Boundary terms in a cluster bound for the two-orbital Kanamori model on the chain at n = 2

Spin-½ electrons move on an infinite one-dimensional lattice. Each site i also has a second orbital, labelled i′. The bonds are j–(j+1). Each site has two bonds.

  H = Σ_bonds [−t T_ij − t′ T_i′j′] + Σ_sites [(U/2) q_i² + (U₂/2) q_i′² + ε′ q_i′ + U′ q_i q_i′ − J_H(2 S_i·S_i′ + (1/2) q_i q_i′ − P_ii′)],

with T_ij = Σ_σ (c†_iσ c_jσ + h.c.), q_i = n_i − 1, S_i the spin at i and P_ij = c†_i↑ c†_i↓ c_j↓ c_j↑ + h.c. Here t = 1, t′ = 0.5, U = 8, U₂ = 8, ε′ = 1, U′ = 6.4 and J_H = 0.8. There are n = 2 electrons per site, and e is the ground-state energy per site.

Take 3 consecutive sites, numbered 1 to 3. Which equalities between the means of equivalent operators raise its lower bound on e most, starting from equal weights?

Bounds are rounded outwards (lower ones down, upper ones up). Gaps and percentages come from the printed numbers.

Averaging a ground state over the lattice's symmetries keeps its energy and gives equivalent terms equal means. So if a cluster operator h has the same total coefficient, for each type of term, as one cell of H − μ Σ (q_i + q_i′), then e = ⟨h⟩, which is at least the lowest level λ of h over all sectors of particle number and Sᶻ. Each bound has its own best μ, and a cluster's means refer to a mixture of the lowest states of h with the right density. The cluster has the bonds 12 23. Equal weights give
  h = −0.5(T_12 + T_23) − 0.25(T_1′2′ + T_2′3′) + (4/3)(q_1² + q_1′² + q_2² + q_2′² + q_3² + q_3′²) + 2(q_1 q_1′ + q_2 q_2′ + q_3 q_3′) − (8/15)(S_1·S_1′ + S_2·S_2′ + S_3·S_3′) + (4/15)(P_11′ + P_22′ + P_33′) + (1/3)(q_1′ + q_2′ + q_3′) − μ[(1/3)(q_1 + q_1′ + q_2 + q_2′ + q_3 + q_3′)],
and e ≥ −0.9409 at μ ≈ 0.00. The largest sector has 400 states. Some of the means that should agree are (uncertified)
  q_1² 0.073, q_2² 0.135;
  q_1′² 0.029, q_2′² 0.056;
  S_1·S_1′ 0.217, S_2·S_2′ 0.189.

Upper bounds come from trial states. Uncorrelated sites, filled at random so as to minimize just the on-site terms, have energy −0.4. A Hartree–Fock state in a doubled cell (local spins up to 0.49 per orbital, hardly any net spin) gives e ≤ −0.6806. Matrix-product states of bond dimension 16, 40 and 100 give e ≤ −0.7336, −0.7409 and −0.7424. A gap is the distance from a lower bound to −0.7424, relative to the energy −0.4 + 0.7424 = 0.3424 gained over the uncorrelated sites.

If operators F and G are equivalent in the lattice, a multiple of F − G may be added to h, and the best one forces ⟨F⟩ = ⟨G⟩. Below, operators are averaged over the permutations generated by (1 3). For the five types of operator whose means disagree most, among simple ones on up to three orbitals, imposing just the most violated relation gives
  q_2² − q_1², with mean 0.062: e ≥ −0.8946;
  S_1′·S_2 − S_1·S_2′, with mean 0.058: e ≥ −0.9354;
  q_2² T_1′2′ − q_1² T_1′2′, with mean 0.029: e ≥ −0.9298;
  S_1·S_1′ − S_2·S_2′, with mean 0.028: e ≥ −0.9212;
  q_2′² − q_1′², with mean 0.027: e ≥ −0.9226.
Each step below makes such trials and keeps the best, reoptimizing all coefficients.
step | F | G | ⟨F⟩, ⟨G⟩ before | both after | lower bound | its rise as a share of the starting gap
1 | q_2² | q_1² | 0.135, 0.073 | 0.109 | −0.8946 | 23%
2 | q_2 q_2′ | q_1 q_1′ | −0.012, −0.053 | −0.014 | −0.8558 | 20%
3 | q_2′² | q_1′² | 0.057, 0.035 | 0.037 | −0.8268 | 15%
4 | q_1² S_1′·S_2 | q_2² S_1·S_2′ | 0.006, −0.013 | −0.006 | −0.8127 | 7.1%
5 | S_1·S_1′ | S_2·S_2′ | 0.213, 0.205 | 0.212 | −0.8094 | 1.7%
6 | q_2² T_1′2′ | q_1² T_1′2′ | 0.066, 0.054 | 0.060 | −0.8077 | 0.9%
7 | q_2′ | q_1′ | −0.001, −0.014 | −0.007 | −0.8067 | 0.5%
8 | q_1′ q_2′² | q_2′ q_1′² | 0.003, −0.003 | −0.0003 | −0.8041 | 1.3%
9 | q_1² S_1′·S_2′ | q_2² S_1′·S_2′ | −0.030, −0.035 | −0.034 | −0.8023 | 0.9%

At step 2 the largest mismatch, 0.047 between S_1′·S_2 and S_1·S_2′, would have gained 0.0039, against 0.0388 for the one kept. Steps 4, 6, 8 and 9 bring in operators that h did not contain. Rounded to three decimals, the final certificate, at μ = 0.014, adds to h
  1.616(q_2² − q_1²) + 3.222(q_2 q_2′ − q_1 q_1′) + 2.318(q_2′² − q_1′²) + 1.454(q_1² S_1′·S_2 − q_2² S_1·S_2′) + 0.754(S_1·S_1′ − S_2·S_2′) + 0.241(q_2² T_1′2′ − q_1² T_1′2′) + 0.694(q_2′ − q_1′) + 1.026(q_1′ q_2′² − q_2′ q_1′²) + 0.686(q_1² S_1′·S_2′ − q_2² S_1′·S_2′).
With 0, 1, 2, … electrons the lowest levels are about 13.03, 4.78, 1.60, 0.40, −0.63, −0.781, −0.803, −0.790, −0.65, 0.42, 1.55, 5.06, 14.97. The proved minimum gives e ≥ −0.8027. A separate certificate, not shown, has less rounded coefficients, and its own minimum over all particle numbers gives −0.8023.

Optimizing the weights of H's terms imposes 7 relations and gives −0.8166. Whole families (on any orbitals, primed or not), with X_ij = Σ_σ (c†_iσ c_jσ + h.c.)(n_i,−σ − ½), Y_ij = Σ_σ (c†_iσ c_jσ + h.c.)(n_i,−σ − n_j,−σ)², S_ij = ½ c†_i σ c_j + h.c. (σ being the Pauli matrices) and R_kij = c†_k↑ c†_k↓ (c_i↓ c_j↑ + c_j↓ c_i↑) + h.c., add to that:
family | more relations | lower bound | share of that gap closed
+ q_k² S_i·S_j | 6 | −0.8056 | 15%
+ S_i·S_j | 1 | −0.8117 | 6.6%
+ q_i q_j² | 6 | −0.8139 | 3.6%
+ X_ij | 6 | −0.8147 | 2.6%
+ q_k S_i·S_j | 6 | −0.8148 | 2.4%
+ q_k² T_ij | 6 | −0.8152 | 1.9%
+ S_k·S_ij | 6 | −0.8156 | 1.3%
+ q_k T_ij | 6 | −0.8158 | 1.1%
+ q_k q_i q_j | 2 | −0.8160 | 0.8%
+ q_i² q_j² | 2 | −0.8162 | 0.5%
+ the families on up to two orbitals together | 21 | −0.8089 | 10%
+ the families on up to three orbitals together | 59 | −0.7998 | 23%
The first eight families' largest mismatches at the optimized weights are q_1² S_1′·S_2 0.001 against q_2² S_1·S_2′ −0.013; S_1′·S_2 −0.240 against S_1·S_2′ −0.328; q_1′ q_2′² 0.003 against q_2′ q_1′² −0.003; X_1′2′ 0.011 against X_2′1′ −0.016; q_2′ S_1·S_1′ −0.001 against q_1′ S_2·S_2′ −0.002; q_2² T_1′2′ 0.060 against q_1² T_1′2′ 0.052; S_2·S_1′2′ 0.004 against S_1·S_1′2′ −0.005; q_2 T_1′2′ 0.008 against q_1 T_1′2′ −0.001.
The families R_kij, T_ij, q_i q_j, P_ij and Y_ij, with twelve relations in all, gain next to nothing alone and have no row. The last row took 4 s from a warm start, and the nine chosen relations reach 98% of its gain over their starting point.

The gap 0.0574 of the best bound splits among the terms of H by the difference of their uncertified means:
term | coefficient per site | mean in the bound | in the best trial state | part of the gap
q_i² | 4 | 0.08292 | 0.06126 | −0.087
q_i′² | 4 | 0.03206 | 0.02077 | −0.045
q_i q_i′ | 6 | −0.00960 | −0.00393 | 0.034
S_i·S_i′ | −1.6 | 0.21275 | 0.22605 | −0.021
P_ii′ | 0.8 | −0.00581 | −0.00219 | 0.003
q_i′ | 1 | −0.00094 | −0.00027 | 0.001
T_ij | −1 | 0.66192 | 0.53251 | 0.129
T_i′j′ | −0.5 | 0.38827 | 0.30156 | 0.043

Result: −0.7998 ≤ e ≤ −0.7424, a gap of 17%. The lower bound comes from adding the families on up to three orbitals together, by a separate certificate that is not shown. The best mean-field energy found, −0.6806, is too high by 0.0618 to 0.1192.